A stack of three layers of electrons

Fermions with the Coulomb interaction fill parallel planes, each with density 1/(πr_s²) and a neutralizing background in that plane, with no tunnelling. In Hartree units, we bound the ground-state energy per particle, ε, for d = 10, 20 and 40.

Layer | Height z | Charge | r_s | Flavours | Principal masses
1 | 0 | −1 | 20 | 2 | 1
2 | d | −1 | 30 | 6 | 1, 4
3 | 2d | −1 | 20 | 6 | 0.5, 1

Bounds on ε are rounded outwards (lower ones down, upper ones up). Gaps and the trial's gain come from the printed numbers.

A layer with ν flavours has kinetic energy at least t = 1/(ν m r_s²), and its Fermi sea has the exchange energy −8/(3π√ν r_s), with m the masses' geometric mean and exchange reduced by the ellipse. From above, each layer is independently a sea, a polarized sea or a crystal (a polarized determinant of Gaussians on a triangular lattice). Let x be its share of the particles.

Layer | Share x | t | Exchange | Best state | Kinetic | Potential
1 | 9/22 | 0.00125 | −0.0300 | crystal | 0.00592 | −0.05065
2 | 4/22 | 0.0000926 | −0.0112 | crystal | 0.00228 | −0.03470
3 | 9/22 | 0.000589 | −0.0172 | crystal | 0.00649 | −0.04871
So Σxt = 0.00077 and ε ≤ −0.0414.

From below (Onsager, Lieb–Narnhofer), smear each charge of layer i, and its background, over a ball of radius Rᵢ, and let zᵢⱼ be the layers' distances. By Newton's theorem that can only lower repulsion. The smeared energy is positive, once the self-energies 3x/(5R) are added. A sheet's potential is −2πn|z|, so unsmearing the backgrounds costs xᵢ⟨|zᵢⱼ + h − h′| − zᵢⱼ⟩/r_s,j² for each ordered pair of layers, h and h′ being heights in their balls. Within a layer that's 18xR/(35r_s²). For hollow shells 3/5 and 18/35 become 1/2 and 2/3.

d = 10 | 1 | 2 | 3
R | 17.7 | 16.4 | 17.7
R/r_s | 0.89 | 0.55 | 0.89
self-energy | 0.01387 | 0.00665 | 0.01387
own background | 0.00931 | 0.00170 | 0.00931
The overlap 1–2 (17.7 + 16.4 > 10) costs 0.00189, 2–3 (16.4 + 17.7 > 10) costs 0.00189 and 1–3 (17.7 + 17.7 > 20) costs 0.00049. So ε ≥ 0.00077 − 0.03439 − 0.02032 − 0.00427, which certifies −0.0583.

d = 20 | 1 | 2 | 3
R | 20 | 21 | 20
R/r_s | 1.0 | 0.70 | 1.0
self-energy | 0.01227 | 0.00519 | 0.01227
own background | 0.01052 | 0.00218 | 0.01052
The overlap 1–2 (20 + 21 > 20) costs 0.00054 and 2–3 (21 + 20 > 20) costs 0.00054. So ε ≥ 0.00077 − 0.02973 − 0.02322 − 0.00108, which certifies −0.0533.

d = 40 | 1 | 2 | 3
R | 21 | 31 | 21
R/r_s | 1.1 | 1.0 | 1.1
self-energy | 0.01169 | 0.00352 | 0.01169
own background | 0.01105 | 0.00322 | 0.01105
The overlap 1–2 (21 + 31 > 40) costs 0.00002 and 2–3 (31 + 21 > 40) costs 0.00002. So ε ≥ 0.00077 − 0.02690 − 0.02532 − 0.00004, which certifies −0.0515.

ε ≥ | d = 10 | d = 20 | d = 40
equal shells | −0.0609 (R = 13.8) | −0.0555 (R = 16.2) | −0.0540 (R = 18.3)
unequal shells | −0.0609 | −0.0555 | −0.0535
unequal balls | −0.0583 | −0.0533 | −0.0515
best gap/0.0422, the trial's gain over Σxt | 40% | 28% | 24%